Weighted clusters for the SU(6) Heisenberg model on the three-dimensional Lieb lattice

SU(6) spins, each with six colours, sit on the infinite three-dimensional Lieb lattice (a simple cubic lattice with an extra site on every bond). Its 3D cell has four sites (A, B1 to B3), and B1(0,1,0) is B1 shifted by (0,1,0) cells. Each cell's six bonds are equivalent, with J = 1: A–B1, A–B1(0,1,0), A–B2, A–B2(0,0,1), A–B3, A–B3(−1,0,0).
H = Σ J Pᵢⱼ counts each bond once. Pᵢⱼ swaps two sites' colours. Bound the ground-state energy per site, e.

Bounds are rounded outwards (lower ones down, upper ones up), and a tiny safety margin can shift even round values. Gaps and percentages come from the printed numbers.

Let p be the mean of ⟨P⟩ over the bonds. Then e = 1.5 p. The contents of Young diagrams with at most six rows show 6p ≥ −5 on a six-arm star (A, B1, B2, B3, B1(0,1,0), B2(0,0,1), B3(−1,0,0)). Multiplying by 0.25 gives e ≥ −1.2500.

Any state bounds e from above. These repeat a unit along the given cell vectors, perhaps with commuting or disjoint gates on top, so that interval arithmetic can evaluate them on the infinite lattice.
optimized unit | repeated by | e ≤
four unentangled spins | (1,0,0) (0,1,0) (0,0,1) | 10⁻⁶
two 6-site clusters | (1,0,0) (0,2,−1) (0,1,1) | −0.7222
two 6-site clusters joined by three 2-site gates | (1,0,0) (0,2,−1) (0,1,1) | −0.7273

For Anderson's cluster bound, spread one cell's total coupling, 6 for p, over the matching terms in a cluster, to make an operator W. Averaged over its symmetry copies, ⟨W⟩ = 4e in the ground state, so e ≥ λ/4 for its lowest eigenvalue λ. The weights can be tuned, and other terms added with weights that cancel over equivalent places, since neither changes that average. These are four of 16 clusters tried with tuned weights, each the best trade-off of bound and simplicity in its size range, except III, picked as a weaker contrast:
I, B1 with its two neighbours: B1, A, A(0,−1,0)
II, A with its six neighbours: A, B1, B2, B3, B1(0,1,0), B2(0,0,1), B3(−1,0,0)
III, a bond with two of its six neighbours and three further sites: A, B1, A(0,−1,0), B1(0,1,0), A(0,1,0), B1(0,−1,0), B1(0,2,0)
IV, A with its six neighbours and two further sites: A, B1, B1(0,1,0), A(0,−1,0), A(0,1,0), B2, B3, B2(0,0,1), B3(−1,0,0)

The table has certified lower bounds on e, with the number of free weights in brackets. The gap is from a row's best bound to the best trial state's energy, relative to 0.9773, that state's depth below the infinite-temperature energy 0.25.
cluster | sites | bonds | equal weights | tuned weights | added pair terms | added three-site terms | gap | seconds
I | 3 | 2 | −1.5001 | none free | none free | not run | 79% | <0.1
II | 7 | 6 | −1.2501 | none free | none free | none free | 53% | 0.2
III | 7 | 6 | −1.4505 | −1.4465 (2) | −1.4465 (4) | −1.4465 (8) | 74% | 0.6
IV | 9 | 8 | −1.2353 | −1.1484 (2) | −1.1460 (4) | not run | 43% | 1
On IV, tuned weights close 17% of the gap from −1.2353 and added pair terms 0.47%.

Number the sites of IV from 1 to 9. Each row's terms share its weight evenly.
for | terms | equal weight | mean in a ground state of that W | tuned weight
p | 1–2, 1–3 | 1.5 | −0.399 | 2.23
p | 1–6, 1–7, 1–8, 1–9 | 3 | −0.981 | 2.56
p | 2–4, 3–5 | 1.5 | −0.933 | 1.21
Equal weights let p be −0.981 on 1–6 but −0.399 on the equivalent 1–2. Tuning gives these two terms the weights 0.64 and 1.1, and both means become −0.766 in a mixture of the tuned W's lowest states. For the Young diagrams [4,1,1,1,1,1], [3,2,1,1,1,1], [2,2,2,1,1,1], [2,2,2,2,1], [3,2,2,1,1], W's lowest levels are −4.5940, −4.5924, −4.5737, −3.9836, −3.9709, and no other sector goes below the least of them. With these rounded weights, interval Cholesky factorization proves W ≥ −4.5940, so e ≥ −1.1485. The table's −1.1484 comes from a separate certificate, with the weights tuned to seven decimals.

The best lower bound is the table's entry for IV with added pair terms, whose certificate isn't printed. So −1.1460 ≤ e ≤ −0.7273, which is 0.7273 to 1.1460 below the unentangled state's 0.